Contact forces on a line: energy bounds for AAABBB with masses 1 : 2

Particles on a continuous line, at zero total momentum, have H = Σpᵢ²/2mᵢ − Σgᵢⱼ δ(xᵢ − xⱼ), with ħ = 1, masses m_A = 1 and m_B = 2, and couplings g_AA = 1, g_AB = 4 and g_BB = 0. Like particles are bosons. Bound the bottom E of the spectrum of AAABBB, and test its stability.

Bounds given as decimals are rounded outwards (lower ones down, upper ones up), and decimal values of ε down. Percentages come from the printed numbers.

Pairs. If the kinetic energy is shared out as Σaᵢⱼpᵢⱼ², with pᵢⱼ conjugate to xᵢ − xⱼ, each attractive pair contributes at least −g²/4a. With μ the reduced mass, the naive a = 1/(10μ) drops the pairs' overall motion, and Hall and Post's a = (mᵢ + mⱼ)/(2μΣm) does not. Their optimized version also mixes spectators' momenta into each pᵢⱼ (particles are numbered alphabetically). Percentages are gaps to the best upper bound, relative to its size.
The attractive pairs AA and AB get a = (1/5, 3/20) and E ≥ 3 × (−5/4) + 9 × (−80/3) = −975/4 (189%), or a = (2/9, 1/4) and E ≥ 3 × (−9/8) + 9 × (−16) = −1179/8 (75%). With p₁₂ = (p₁ − p₂)/2 and p₁₄ = (p₁ − p₄)/2 − (31/268)(p₂ + p₃) − (7/268)(p₅ + p₆), the shares can be a = (0.10416, 0.37099), rounded down, and E ≥ −104.24 (24%).

Orderings. Cut space into the orderings of the particles, and split each contact's g into shares y and y′ for the two orderings that meet there. In one ordering, give the particles numbers u that step up by y from left to right. Completing the squares |∂ᵢΨ + 2mᵢuᵢΨ|², with Σmu shifted to 0, absorbs those shares and leaves the energy ε = −2[Σmu² − (Σmu)²/Σm], so E ≥ min ε. One choice is y = g/2. Another is Barta's, 2mᵢuᵢ = −∂ᵢ ln ψ for ψ = exp(−Σκᵢⱼ|xᵢ − xⱼ|) with κ = μg, and then ε is ψ's local energy. Mirror images are counted together.
Here κ = 1/2 (AA), 8/3 (AB) and 0 (BB).
ordering | ε for y = g/2 | 2mu from ψ | its ε
AAABBB | −26 | −9, −8, −7, 8, 8, 8 | −145
AABABB | −116 | −9, −8, 8/3, −5/3, 8, 8 | −323/3
AABBAB | −772/9 | −9, −8, 8/3, 8/3, 11/3, 8 | −889/9
AABBBA | −244/9 | −9, −8, 8/3, 8/3, 8/3, 9 | −355/3
ABAABB | −874/9 | −9, −8/3, −8/3, −5/3, 8, 8 | −713/9
ABABAB | −208 | −9, −8/3, −8/3, 8/3, 11/3, 8 | −211/3
ABABBA | −976/9 | −9, −8/3, −8/3, 8/3, 8/3, 9 | −809/9
ABBAAB | −721/9 | −9, −8/3, −8/3, 8/3, 11/3, 8 | −211/3
BAAABB | −634/9 | −8, −11/3, −8/3, −5/3, 8, 8 | −179/3
BAABAB | −1537/9 | −8, −11/3, −8/3, 8/3, 11/3, 8 | −457/9
Halving is limited by ABABAB, where u = (0, 2, 4, 6, 8, 10) and E ≥ −2[360 − 48²/9] = −208 (147%). Barta's choice is limited by AAABBB, and gives E ≥ −145 (72%).

Best shares. Maximizing min ε, with y + y′ ≥ g at each contact, is a convex problem, whose solution is rounded here. The last column compares its multipliers with the orderings' probabilities in the best one-term trial state, each rounded so that they add up to 1.
ordering | y | ε | probability
AAABBB | 0.5, 0.5, 4.11, 0, 0 | −86.01 | 0.077 / 0.052
AABABB | 0.5, 3.27, −0.11, 2.24, 0 | −85.72 | 0.093 / 0.075
AABBAB | 0.5, 3.58, 0, 1.76, 0.54 | −85.91 | 0.108 / 0.099
AABBBA | 0.5, 3.83, 0, 0, 3.46 | −85.87 | 0.133 / 0.114
ABAABB | 2.57, 0.73, 0.5, 2.58, 0 | −85.87 | 0.092 / 0.093
ABABAB | 2.78, 0.42, 1.61, 1.42, 0.74 | −85.65 | 0.109 / 0.121
ABABBA | 2.97, 0.17, 2, 0, 3.26 | −85.92 | 0.140 / 0.140
ABBAAB | 3.06, 0, 2.39, 0.5, 1.03 | −85.84 | 0.106 / 0.121
BAAABB | 1.43, 0.5, 0.5, 2.86, 0 | −85.83 | 0.064 / 0.080
BAABAB | 1.22, 0.5, 2, 1.14, 0.94 | −85.97 | 0.078 / 0.105
So E ≥ −86.01, and with six decimals in y, E ≥ −85.86 (1.8%, 0.1 s).

Upper bounds. The state exp(−Σ c × gap between neighbours) is continuous if each rate c depends only on the two groups that the gap separates, and an ordering then has weight Π1/c, as does its mirror image.
Barta's ψ has c = 9 (A|AABBB), 8 (B|AAABB), 17 (AA|ABBB), 35/3 (AB|AABB), 16 (BB|AAAB), 24 (AAA|BBB) and 43/3 (AAB|ABB), and the weighted mean of its ε gives E ≤ −81.15. Rates (8.3, 9.6, 16, 13, 17, 22, 15) give −83.66, and a sum of six such terms gives −84.35 (6.2 s).

Result. The same method bounds the fragments, whose energies are the break-up thresholds. For the whole cluster, −85.86 ≤ E ≤ −84.35. The thresholds obey E(AAABB) ≥ −51.10, E(AABBB) ≥ −49.23, E(AABB) + E(AB) ≥ −34.79 and E(ABB) + E(AAB) ≥ −24.77, and the rest are no lower than the last, so AAABBB is stable by at least 33.